Particular solutions in a notched heptagon

The vertices are A(1, 0), B(7, 0), C(8, 3), D(7, 6), E(3, 7), F(2, 1) and G(0, 2), anticlockwise. Enclose the lowest eigenvalues of the continuum −∇² with hard walls.

Bounds are rounded outwards (lower ones down, upper ones up), and the relative error ε is rounded up.

In polar coordinates about a corner, with θ = 0 on the next side and continuous across the polygon, write [ν] = J_ν(0.771r) sin νθ. If ν is a multiple of 180°/angle, this vanishes on both adjacent sides. The sum u of the terms below solves −∇²u = 0.771²u exactly, and is fitted to be small on the walls. Every fit starts from an accurate finite-element estimate of the level.

corner | angle | terms | r, θ at (5, 3) | value there
A | 116.57° | −2.24[1.544] − 4.7[3.088] | 5.000, 36.9° | −2.249
B | 108.43° | 1.49[1.660] + 0.82[3.320] | 3.606, 52.1° | 0.777
C | 143.13° | 1.21[1.258] − 2.48[2.515] − 2.83[3.773] | 3.000, 71.6° | 0.875
D | 122.47° | −0.04[1.470] − 0.1[2.939] | 3.606, 70.3° | −0.007
E | 85.43° | −0.52[2.107] | 4.472, 36.0° | −0.237
F | 287.10° | 0.2[0.627] + 0.17[1.254] + 1.75[1.881] − 2.98[2.508] + 0.56[3.135] − 1.01[3.762] | 3.606, 240.3° | 1.896
G | 36.87° | −4.15[4.882] | 5.099, 74.7° | −0.049

side | u at its midpoint, corner by corner | proved bound on its size along the side
AB | 0.584 + 0.032 + 0.019 − 0.646 = −0.011 | 0.023
BC | −0.927 + 0.019 + 0.034 − 0.506 + 1.394 = 0.014 | 0.024
CD | 0.062 + 0.380 − 0.108 + 0.681 − 0.991 = 0.024 | 0.035
DE | 0.722 + 0.046 − 1.505 + 1.281 − 0.536 = 0.008 | 0.035
EF | −0.004 − 0.201 + 0.297 − 0.048 − 0.060 = −0.016 | 0.031
FG | −0.285 − 0.263 + 0.485 + 0.004 + 0.050 = −0.009 | 0.028
GA | −0.204 + 0.049 + 0.012 + 0.021 + 0.127 = 0.005 | 0.023

On the disc of radius 2.6 about (5, 3), the angular mean of u is 1.006 J₀(0.771r), whose square integrates to 1.006²π×2.6²(J₀² + J₁²), with J₀ = 0.221 and J₁ = 0.576 at the rim. So ‖u‖ ≥ 2.86. Then ε = (wall maximum)√area/‖u‖ ≤ 0.035√35/2.86 ≤ 0.073, and Moler–Payne puts a level between 0.771²/(1 ± ε), in [0.553, 0.642]. It is λ₁, since finite elements prove λ₂ ≥ 1.32. Longer sums, with the wavenumber refitted, give:

terms | relative error ε | lower | upper | time
24 | 0.023 | 0.585 | 0.613 | 0.4 s
32 | 0.0028 | 0.5974 | 0.6008 | 0.6 s
40 | 0.00051 | 0.59880 | 0.59942 | 0.8 s
48 | 0.00032 | 0.59892 | 0.59931 | 0.9 s

With one corner left out and all 40 terms placed at the others, ε is 0.14 without F (ν = 0.627), 0.023 without C (ν = 1.258), 0.014 without D (ν = 1.470), 0.0063 without B (ν = 1.660), 0.00099 without A (ν = 1.544), 0.00059 without E (ν = 2.107) and 0.00042 without G (ν = 4.882).

Higher levels are enclosed in the same way, and numbered by finite-element bounds on their neighbours.

level | the one before ≤ | the next ≥ | ε, 48 terms | enclosure
2 | 0.600 | 1.63 | 0.00069 | 1.3373 to 1.3392
3 | 1.34 | 2.45 | 0.00093 | 1.6482 to 1.6513
4 | 1.65 | 2.49 | 0.00091 | 2.4846 to 2.4892